Levels of a spiked oscillator, bounded by its classical partition function

In the continuum in three dimensions, H = −∇² + V(r) (ħ = 1, mass ½), with V(r) = r² + 100/√r. Bound the lowest level E for ℓ = 0, 1, 2, 3, 7, 9 and 10, from integrals of the Boltzmann factor e^(−tV). Errors, in brackets, are relative to the kinetic energy.

Bounds are rounded outwards (lower ones down, upper ones up). Errors come from the printed numbers, unless stated otherwise.

Dividing out r^ℓ makes each of these levels a ground state in D = 3 + 2ℓ dimensions. There the classical partition function is Z = cJ/t^(D/2), with J = ∫r^(D−1) e^(−tV) dr and c = 2^(1−D)/Γ(D/2). Golden–Thompson gives e^(−tE) ≤ Z for every t (Symanzik's bound). One can instead bound the kinetic energy by the density's entropy (log-Sobolev), and then use Gibbs' variational principle. That raises the bound to E ≥ (D ln(e/2) − ln Z)/t, which is exact for an oscillator. For comparison, Hardy's inequality gives E ≥ min[V + 0.25(D − 2)²/r²]. From above, ψ = e^(−tV/2) has the energy ⟨V⟩ + 0.25t²⟨V′²⟩, where V′ = 2r − 50/r^(3/2). Integrals are enclosed in interval arithmetic, and errors are measured from the middle of a validated node count's interval.

For ℓ = 0, D = 3, c = 1/(2√π) and 67.2566 < E < 67.2567, with a kinetic energy near 0.803.
- Hardy's inequality gives the minimum of V + 0.25/r², at r ≈ 3.6, so E ≥ 65.682 (196%).
- Symanzik, at t = 5.6: J ≈ 1.260×10⁻¹⁵⁹ and ln Z ≈ −369.730, so E ≥ 66.02 (154%).
- Log-Sobolev, at t = 3.5: J ≈ 1.231×10⁻⁹⁹, so tE is at least about 0.921 + 230.893, and E ≥ 66.23 (128%). Numerically, Gibbs' step causes 39% of the unrounded error.
- The trial state, at t = 0.69: ⟨V⟩ ≈ 66.4577 and ⟨V′²⟩ ≈ 7.32217, so E ≤ 67.330 (9.1%).

The log-Sobolev bound in the other sectors:
ℓ | c | t | J | ln Z | lower
1 | 1/(12√π) | 3.5 | 1.6622×10⁻⁹⁸ | −231.3344 | 66.533 (92%)
2 | 1/(120√π) | 3.1 | 6.256×10⁻⁸⁶ | −205.509 | 66.98 (59%)
3 | 1/(1680√π) | 2.7 | 2.465×10⁻⁷³ | −179.655 | 67.56 (36%)
7 | 1/(518918400√π) | 1.9 | 1.271×10⁻⁴⁵ | −129.472 | 70.88 (7.1%)
9 | 1/(670442572800√π) | 1.7 | 2.333×10⁻³⁷ | −117.724 | 73.03 (3.8%)
10 | 1/(28158588057600√π) | 1.6 | 3.507×10⁻³³ | −111.677 | 74.20 (2.9%)

The other two lower bounds, the trial state's upper bound, and the true level with its uncertified kinetic energy:
ℓ | Hardy | Symanzik | trial state | E between | ⟨T⟩
1 | 65.83 (165%) | 66.18 (128%) | 67.607 (20%) | 67.4138 and 67.4139 | 0.962
2 | 66.13 (125%) | 66.44 (101%) | 68.04 (25%) | 67.723 and 67.724 | 1.27
3 | 66.57 (94%) | 66.77 (82%) | 68.58 (24%) | 68.177 and 68.178 | 1.71
7 | 69.51 (38%) | 68.72 (56%) | 71.68 (11%) | 71.195 and 71.196 | 4.42
9 | 71.54 (28%) | 70.02 (53%) | 73.71 (7.3%) | 73.264 and 73.265 | 6.12
10 | 72.67 (25%) | 70.74 (52%) | 74.82 (5.9%) | 74.404 and 74.405 | 7.01

Hardy beats Symanzik for ℓ = 7, 9 and 10, but never beats log-Sobolev here.